Choosing moments to bound the energy of a seven-site cluster with 16 bonds in the extended Hubbard model

The seven sites have one orbital each, and the 16 bonds are 1–2–…–7, 1–3, 1–5, 1–6, 1–7, 2–5, 2–7, 3–5, 3–6, 4–6 and 4–7. The Hamiltonian is H = −t Σ hᵢⱼ + U Σ nᵢ↑nᵢ↓ + V Σ (nᵢ − 1)(nⱼ − 1), where hᵢⱼ = Σσ (c†ᵢσ cⱼσ + h.c.) hops along a bond. Here t = −1, U = 3 and V = 0.5 on the bonds, so energies are in units of |t|.

E₀ is the lowest energy of this finite lattice model with six electrons. Which of 10 families of constraints raise a lower bound on it most cheaply?

Bounds are rounded outwards (lower ones down, upper ones up). Unless stated otherwise, gaps and percentages come from the printed numbers.

The one-electron levels are −2.505, −1.618, −1, −0.479, 0.361, 0.618 and 4.623, so six free electrons close a shell below a gap of 0.521, at a total of −10.25. With the interaction, the best determinant found, which breaks spin symmetry with |n↑ − n↓| up to 0.62, gives E₀ ≤ −6.816, and a Lanczos vector of spin 0 over 1225 determinants gives E₀ ≤ −7.344. Their difference, 0.528, serves as the correlation energy.

A ground state makes the matrix ⟨A†B⟩ positive semidefinite for A, B in any list of operators, and has ⟨A†(Σnᵢ − 6)⟩ = 0, so the least ⟨H⟩ under these conditions is a lower bound. The first list has 1, cᵢσ, nᵢ, nᵢ↑nᵢ↓, cᵢ↑cᵢ↓, the spins Sᵢ and their adjoints. Averaging over spin rotations and the four permutations of the sites that preserve H leaves 75 unknown moments, and the bound is −10.214. No state has the optimal moments found. They make site 1 empty, single and double with probabilities p₀ = 0.016, p₁ = 0.984 and p₂ = 0.000, for which Cauchy–Schwarz limits √(⟨h₁₂⟩² + ⟨h₁₃⟩² + ⟨h₁₅⟩² + ⟨h₁₆⟩² + ⟨h₁₇⟩²) to √(8p₁)(√p₀ + √p₂) = 0.35, yet they have √(0.814² + 0.347² + 0.347² + 0.863² + 0.657²) = 1.44.

At site 2 the equations of motion are
  [c₂↑, H] = c₁↑ + c₃↑ + c₅↑ + c₇↑ + 3n₂↓c₂↑ + φc₂↑,
  [n₂↓c₂↑, H] = 3n₂↓c₂↑ + φn₂↓c₂↑ + (n₂↓c₁↑ − S⁻₂c₁↓ + c†₁↓c₂↑c₂↓) + (n₂↓c₃↑ − S⁻₂c₃↓ + c†₃↓c₂↑c₂↓) + (n₂↓c₅↑ − S⁻₂c₅↓ + c†₅↓c₂↑c₂↓) + (n₂↓c₇↑ − S⁻₂c₇↓ + c†₇↓c₂↑c₂↓),
where φ = 0.5(n₁ − 1) + 0.5(n₃ − 1) + 0.5(n₅ − 1) + 0.5(n₇ − 1) is the potential of the other sites.
They suggest some of these 10 candidates, each taken together with adjoints, spin-rotated images and i ↔ j:
- Hubbard operators: nᵢ↓cᵢ↑ on the 7 sites
- bond hops: c†ᵢσ cⱼσ′ on the 16 bonds
- bond pairs: cᵢσ cⱼσ′ on the 16 bonds
- spin-dressed electrons: Sᶻᵢcⱼ↑ + S⁻ᵢcⱼ↓ on the 16 bonds
- pair-dressed holes: c†ⱼ↓cᵢ↑cᵢ↓ on the 16 bonds
- assisted hops: Σσ (nᵢ,−σ − ½)c†ᵢσ cⱼσ on the 16 bonds
- distant charge dressings: nᵢcₖ↑ on the 5 pairs i, k two bonds apart
- distant pair dressings: c†ₖ↓cᵢ↑cᵢ↓ on the 5 pairs i, k two bonds apart
- two-site density matrices: ρ ⪰ 0 on the 16 bonds
- stationarity conditions: ⟨[H, A†B]⟩ = 0, true of any eigenstate, for A and B of the form cᵢ↑ or nᵢ↓cᵢ↑

Each round tries every candidate left. The table gives the share of the remaining gap that it closes, and in brackets the moments that it adds. Of those that close at least 2% and a third of the round's largest share, the best per added moment is kept. A row ends when its family is kept. We stop after six rounds. Figures for sets whose bounds aren't printed use unrounded values.

candidate | round 1 | round 2 | round 3 | round 4 | round 5 | round 6
Hubbard operators | 45% (27)
bond hops | 59% (189) | 43% (177) | 33% (177) | 17% (161) | 9% (114) | 6% (114)
bond pairs | 31% (120) | 10% (108) | 4% (108) | 0.1% (108) | 0% (87) | <0.1% (73)
spin-dressed electrons | 0% (205) | 26% (213) | 19% (213) | 46% (283)
pair-dressed holes | 15% (183) | 16% (222) | 4% (222) | 9% (292) | 27% (371) | 37% (351)
assisted hops | 23% (436) | 22% (414) | 6% (414) | 1% (399) | 1% (363) | 1% (363)
distant charge dressings | 15% (41) | 44% (51) | 39% (51)
distant pair dressings | 26% (37) | 26% (50) | 17% (50) | 4% (68) | 12% (119)
two-site density matrices | 17% (19) | 26% (0)
stationarity conditions | 0% (31) | 0% (31) | 0% (31) | 1% (24) | 0.3% (24) | 1% (19)

round | added | moments | largest block | seconds for the kept set | E₀ ≥ | gap/correlation energy
1 | Hubbard operators | 102 | 8 | 0.05 | −8.927 | 300%
2 | two-site density matrices | 102 | 8 | 0.08 | −8.520 | 223%
3 | distant charge dressings | 153 | 13 | 0.1 | −8.067 | 137%
4 | spin-dressed electrons | 436 | 25 | 0.2 | −7.733 | 74%
5 | distant pair dressings | 555 | 30 | 0.4 | −7.686 | 65%
6 | pair-dressed holes | 906 | 42 | 0.8 | −7.561 | 41%

The spin-dressed electrons work together with the Hubbard operators: they raise the bound by under 0.001 in round 1, but by 0.414 in round 2. Once the Hubbard operators are in, the gain from bond pairs falls from 0.882 to 0.151. Leaving one family out of the final set multiplies its gap by 5.2 (Hubbard operators), 1.00 (two-site density matrices), 2.6 (distant charge dressings), 2.7 (spin-dressed electrons), 1.31 (distant pair dressings) and 1.58 (pair-dressed holes).

Here are some uncertified moments of the optima found, beside the symmetry-averaged trial state's. Spin correlations are left out where the energy needn't fix them yet.

moment | round 1 | round 2 | round 6 | trial state
⟨n₁⟩ | 0.916 | 0.908 | 0.903 | 0.795
⟨n₂⟩ | 0.800 | 0.769 | 0.802 | 0.670
⟨n₃⟩ | 0.932 | 0.962 | 0.925 | 1.152
⟨n₇⟩ | 0.704 | 0.721 | 0.742 | 0.766
⟨n₁↑n₁↓⟩ | 0.084 | 0.101 | 0.110 | 0.070
⟨n₂↑n₂↓⟩ | 0.064 | 0.069 | 0.075 | 0.045
⟨n₃↑n₃↓⟩ | 0.078 | 0.115 | 0.097 | 0.245
⟨n₇↑n₇↓⟩ | 0.072 | 0.066 | 0.066 | 0.095
⟨h₁₂⟩ | −0.786 | −0.751 | −0.730 | −0.534
⟨h₁₃⟩ | −0.337 | −0.343 | −0.338 | −0.268
⟨h₁₆⟩ | −0.743 | −0.873 | −0.788 | −1.002
⟨h₁₇⟩ | −0.647 | −0.606 | −0.573 | −0.517
⟨h₂₃⟩ | −0.533 | −0.540 | −0.521 | −0.456
⟨S₁·S₂⟩ | – | – | −0.060 | 0.013
⟨S₁·S₃⟩ | – | – | −0.026 | −0.007
⟨S₁·S₆⟩ | – | – | −0.124 | −0.220
⟨S₁·S₇⟩ | – | – | −0.052 | −0.016

The mean occupations per one-electron orbital, each rounded on its own, are:

level | round 1 | round 2 | round 6 | trial state
−2.505 | 1.968 | 1.961 | 1.899 | 1.881
−1.618 | 1.863 | 1.929 | 1.831 | 1.810
−1.000 | 1.384 | 1.393 | 1.292 | 1.881
−0.479 | 0.660 | 0.525 | 0.620 | 0.191
0.361 | 0.066 | 0.135 | 0.222 | 0.156
0.618 | 0.060 | 0.054 | 0.121 | 0.060
4.623 | 0.000 | 0.002 | 0.015 | 0.022

With the multipliers checked in interval arithmetic, the families kept give −7.561 ≤ E₀ ≤ −7.344. For other values of V, here is the bracket with the first list and Hubbard operators, and the share of it that one more family closes.

V | 0 | 0.375 | 0.75 | 1.5 | 3
E₀ ≤ | −7.010 | −7.254 | −7.538 | −8.251 | −17.406
E₀ ≥ | −8.096 | −8.703 | −9.414 | −11.833 | −20.114
bond hops | 12% | 37% | 52% | 62% | 91%
bond pairs | 0% | 8% | 13% | 31% | 45%
spin-dressed electrons | 54% | 32% | 16% | 3% | 6%
pair-dressed holes | 7% | 16% | 16% | 15% | 29%
assisted hops | 17% | 23% | 17% | 9% | 19%
distant charge dressings | 5% | 36% | 56% | 71% | 84%
distant pair dressings | 4% | 24% | 30% | 39% | 49%
two-site density matrices | 20% | 27% | 24% | 20% | 27%
stationarity conditions | 1% | 0% | 0% | 0% | 0%